Freezing one spin at a time: a lower bound for a seven-site cluster with 16 bonds in the Hubbard model

The seven sites have one orbital each, and the 16 bonds are 1–2–…–7, 1–4, 1–6, 1–7, 2–4, 2–5, 2–6, 2–7, 3–6, 4–6 and 4–7. The Hamiltonian is H = −t Σ hᵢⱼ + U Σ nᵢ↑nᵢ↓, where hᵢⱼ = Σσ (c†ᵢσ cⱼσ + h.c.) hops along a bond. Here t = 1 and U = 2, so energies are in units of t.

We bound E₀, the lowest energy of this finite lattice model with six electrons, from below using only 7×7 matrices.

Bounds are rounded outwards (lower ones down, upper ones up, after a tiny safety margin that can shift even round values), unless marked “about”. Gaps and percentages come from the printed numbers.

The one-electron levels are −4.817, −0.531, 0, 1 (three times) and 2.348, so six free electrons close a shell below a gap of 1.000. Minimizing the one-body part and the interaction separately gives about −10.70. From above, the best determinant found, which breaks spin symmetry with |n↑ − n↓| up to 0.61, gives −7.582 and a Lanczos vector of spin 0 over 1225 determinants gives E₀ ≤ −7.861, a correlation energy of 0.279.

Every multiplet has a state with three electrons of each spin. Write H = H↑ + H↓, where H↑ has the up spins' one-body terms and half of the interaction. The down electrons don't move in H↑ (a Falicov–Kimball model), so its minimum is found by freezing them on three sites, raising those by 1, and filling the lowest three levels. H↓ has the same minimum. There are 35 patterns, in 8 symmetry classes, and all were bounded in interval arithmetic in <0.01 s. A bond is cut if just one of its ends holds a frozen electron.

frozen on | equivalent patterns | bonds cut | moving electrons there | energy ≥
{2, 4, 6} | 1 | 12 | 0.55 | −4.7644
{1, 2, 4} | 6 | 10 | 0.57 | −4.6652
{1, 2, 7} | 3 | 8 | 0.85 | −4.4189
{2, 3, 4} | 6 | 9 | 1.00 | −4.2372
{1, 2, 3} | 12 | 9 | 1.01 | −4.1345
{1, 3, 7} | 2 | 9 | 1.45 | −3.8266
{2, 3, 5} | 3 | 8 | not unique | −3.6401
{1, 3, 5} | 2 | 10 | not unique | −3.5207

With {2, 4, 6} frozen, the filled levels are −4.254, −0.510 and 0, and the next is 1.000. No pattern cuts more than its 12 bonds. Before rounding, the filled levels add up to the table's first energy, so E₀ ≥ 2×(−4.7644) = −9.5288. That closes 41% of the distance from −10.70 to the upper bound and leaves 598% of the correlation energy.

Nothing yet makes the frozen and the moving electrons share one density, as the two spins do at Sᶻ = 0 in any multiplet. Adding Σ wᵢ(nᵢ↑ − nᵢ↓) to H↑ and subtracting it from H↓ leaves H unchanged, and keeps the halves mirror images. A moving electron now pays wᵢ and a frozen one −wᵢ. The table gives mean densities per spin and site for the pattern above, each rounded on its own, and tuned values of w, with w₁ = 0.

equivalent sites | frozen | moving | trial state | w
1, 7 | 0 | 0.40 | 0.42 | 0
2, 4, 6 | 1 | 0.18 | 0.38 | −0.11
3, 5 | 0 | 0.82 | 0.51 | 0.25

lowest patterns now | bonds cut | filled levels' sum ≥ | Σw over the pattern | energy ≥
{1, 2, 4} | 10 | −4.3285 | −0.22 | −4.1085
{2, 3, 5} | 8 | −3.7171 | 0.39 | −4.1071
{1, 3, 5} | 10 | −3.6021 | 0.5 | −4.1021
{2, 4, 6} | 12 | −4.4194 | −0.33 | −4.0894
{1, 2, 3} | 9 | −3.8431 | 0.14 | −3.9831
{2, 3, 4} | 9 | −3.9406 | 0.03 | −3.9706

So E₀ ≥ 2×(−4.1085) = −8.2170, and the gap shrinks by 79%, to 128% of the correlation energy. For other U and electron numbers N the same steps give:

U | N | a lowest pattern at w = 0 | bonds cut | E₀ ≥ | with tuned w | E₀ ≤ (determinant)
−4 | 6 | {1, 3, 5} | 10 | −19.470 | −18.688 | −18.107
0.5 | 6 | {2, 4, 6} | 12 | −10.391 | −9.877 | −9.853
4 | 6 | {2, 4, 6} | 12 | −8.509 | −7.237 | −6.029
8 | 6 | {1, 2, 4} | 10 | −6.989 | −6.007 | −4.538
16 | 6 | {1, 2, 4} | 10 | −5.611 | −4.917 | −3.278
2 | 2 | {3} | 3 | −9.505 | −9.357 | −9.313
2 | 4 | {2, 3} | 7 | −10.004 | −9.838 | −9.575
2 | 8 | {2, 3, 4, 6} | 9 | −6.001 | −5.220 | −4.558
2 | 10 | {1, 2, 3, 4, 5} | 8 | −0.402 | −0.332 | −0.040
2 | 12 | {1, 2, 3, 4, 5, 6} | 4 | 5.439 | 5.516 | 5.611